Bounds on the spin states of a dimer of corner-sharing t₂g ions with eight electrons

The cluster has six orbitals and eight electrons, with model parameters in eV:
- ion A: orbitals xz, yz and xy at ε = 0, with xz raised by 0.3; U = 5, J = 0.8
- ion B: orbitals xz, yz and xy at ε = −0.5, with xz raised by 0.3; U = 5, J = 0.8
Each atom has Σ εᵢnᵢ + U Σ nᵢ↑nᵢ↓, plus Kanamori's (U − 5J/2)nᵢnⱼ − 2J Sᵢ·Sⱼ + J(c†ᵢ↑c†ᵢ↓cⱼ↓cⱼ↑ + h.c.) for each pair of its orbitals. The hopping −t Σσ (c†ᵢσ cⱼσ + h.c.) has t = 0.3 for A(xz)–B(xz) and A(yz)–B(yz).

E(S) is this finite model's lowest energy with total spin S, measured from 37.8 eV, the rounded minimum without hopping. Which spin is lowest, and how much of the Hilbert space does a proof need?

Bounds are rounded outwards (lower ones down, upper ones up, after a tiny safety margin that can shift even round values). Unless stated otherwise, differences and percentages come from the printed numbers, and those marked ≤ are rounded up.

Write n(s) for an atom with n electrons and spin s. The atomic multiplets used below are
- A: 3(3/2) at 8.1; 3(1/2) at 10.446, 10.5, 12.1 and 12.154; 4(1) at 19.9; 4(0) at 21.5 and 21.8; 5(1/2) at 34.3 and 34.6
- B: 3(1/2) at 8.946, 9, 10.6 and 10.654; 4(1) at 17.9; 4(0) at 19.370 and 19.5; 5(1/2) at 31.8 and 32.1

Sort the states of spin S into classes by the multiplet on each atom. If a state's parts have lengths xₖ, then ⟨H⟩ ≥ Σ fₖxₖ² − 2Σ τₖₗxₖxₗ, where fₖ is class k's atomic energy and τₖₗ, for l < k, is the norm of the hopping between two classes. So this comparison matrix's lowest eigenvalue bounds E(S) from below. H also conserves the parity of the electron count in each of {A(xz), B(xz)}, {A(yz), B(yz)}, A(xy) and B(xy), so each parity sector can have its own matrix, and E(S) is at least the least of their bounds. Numerically a lowest state lies in (even, even, even, even) for S = 0 and 1 and (even, odd, odd, even) for S = 2. There the matrix has 25 classes for S = 0, 11 classes for S = 1 and two classes for S = 2, of which the table lists the main ones.

class | A B | f | τ to earlier rows, S = 0 | τ to earlier rows, S = 1 | τ to earlier rows, S = 2 | x² at the bound, S = 0 | true weight
1 | 4(1) 4(1) | 0 | – | – | – | 0.981 | 0.982
2 | 4(0) 4(1) | 1.6 | no such state | – | no such state | – | –
3 | 4(1) 4(0) | 1.6 | no such state | – | no such state | – | –
4 | 3(3/2) 5(1/2) | 2.1 | no such state | no such state | 0.300 to 1 | – | –
5 | 4(0) 4(0) | 3.2 | – | no such state | no such state | 0.0003 | 0.0003
6 | 4(0) 4(0) | 3.37 | – | no such state | no such state | 0.0002 | 0.0001
7 | 3(1/2) 5(1/2) | 4.5 | 0.260 to 1, 0.150 to 5, 0.371 to 6 | 0.212 to 1, 0.150 to 2, 0.150 to 3 | no such state | 0.004 | 0.003
8 | 3(1/2) 5(1/2) | 4.746 | 0.302 to 1, 0.174 to 5, 0.0588 to 6 | 0.247 to 1, 0.174 to 2, 0.174 to 3 | no such state | 0.004 | 0.004
9 | 5(1/2) 3(1/2) | 5.5 | 0.260 to 1, 0.150 to 5 | 0.212 to 1, 0.150 to 2, 0.150 to 3 | no such state | 0.002 | 0.002
10 | 5(1/2) 3(1/2) | 5.746 | 0.302 to 1, 0.174 to 5, 0.274 to 6 | 0.247 to 1, 0.174 to 2, 0.174 to 3 | no such state | 0.003 | 0.003
11 | 3(1/2) 5(1/2) | 6.1 | 0.260 to 1, 0.150 to 5 | 0.212 to 1, 0.150 to 2, 0.150 to 3 | no such state | 0.002 | 0.002
12 | 3(1/2) 5(1/2) | 6.454 | 0.209 to 1, 0.121 to 5, 0.0849 to 6 | 0.171 to 1, 0.121 to 2, 0.121 to 3 | no such state | 0.001 | 0.001
13 | 5(1/2) 3(1/2) | 7.1 | 0.260 to 1, 0.150 to 5 | 0.212 to 1, 0.150 to 2, 0.150 to 3 | no such state | 0.001 | 0.001
14 | 5(1/2) 3(1/2) | 7.454 | 0.209 to 1, 0.121 to 5, 0.0644 to 6 | 0.171 to 1, 0.121 to 2, 0.121 to 3 | no such state | 0.0008 | 0.0008
the rest | … | … | … | … | … | 0.0005 | 0.0003

With their entries unrounded, the whole matrices' lowest eigenvalues are at least −0.0978, −0.0655 and −0.0421. Next, keep all states below a cut in f. Alone they give an upper bound. Keeping their coupling to the rest, whose own block is replaced by floors from its comparison matrix, gives a lower bound. For S = 0 the cuts keep 9, 10, 70 and 93 of 105 states. The last row is a verified diagonalization, and the others took 0.5 s in all.

method | E(0) | E(1) | E(2)
classes by charge alone | ≥ −0.213 | ≥ −0.262 | ≥ −0.137
classes by multiplet | ≥ −0.111 | ≥ −0.104 | ≥ −0.070
classes by multiplet and parity | ≥ −0.098 | ≥ −0.066 | ≥ −0.043
cut at 1 eV | [−0.098, 0.001] | [−0.066, 0.001] | [−0.043, 0.001]
cut at 3 eV | [−0.098, 0.001] | [−0.064, −0.014] | [−0.043, −0.042]
cut at 6 eV | [−0.097, −0.062] | [−0.064, −0.051] | [−0.043, −0.042]
cut at 10 eV | [−0.097, −0.096] | [−0.064, −0.063] | [−0.043, −0.042]
all states | [−0.0968, −0.0967] | [−0.0631, −0.0630] | [−0.0421, −0.0420]

For S = 0 the multiplet bound in the sector shown misses the last row's upper end by 0.0011 eV, or 1.1% of |E(0)|, which measures the gain from hopping. Making the true state's couplings between classes all negative accounts for 100% of the unrounded slack; that part is interference around loops of classes. The ground state is a singlet, and the triplet is 33.6 to 33.8 meV higher. Given its upper bound, the rows down to classes by multiplet and parity already exclude the other spins shown. Successive intervals from S = 0 are in the ratio 1 : 0.62, where a Heisenberg coupling gives 1 : 2 and pure double exchange gives equal ones.

With every hopping scaled, the bound by multiplet and parity and a numerical eigenvector give these brackets.

factor | E(0) | E(1) | E(2) | width/|E(0)|
0.25 | [−0.00599, −0.00597] | [−0.00400, −0.00398] | [−0.00268, −0.00267] | ≤0.34%
0.5 | [−0.02404, −0.02397] | [−0.01605, −0.01588] | [−0.01067, −0.01066] | 0.29%
1.5 | [−0.2254, −0.2202] | [−0.156, −0.141] | [−0.09237, −0.09236] | 2.4%
2 | [−0.413, −0.396] | [−0.304, −0.260] | [−0.18017, −0.18016] | 4.3%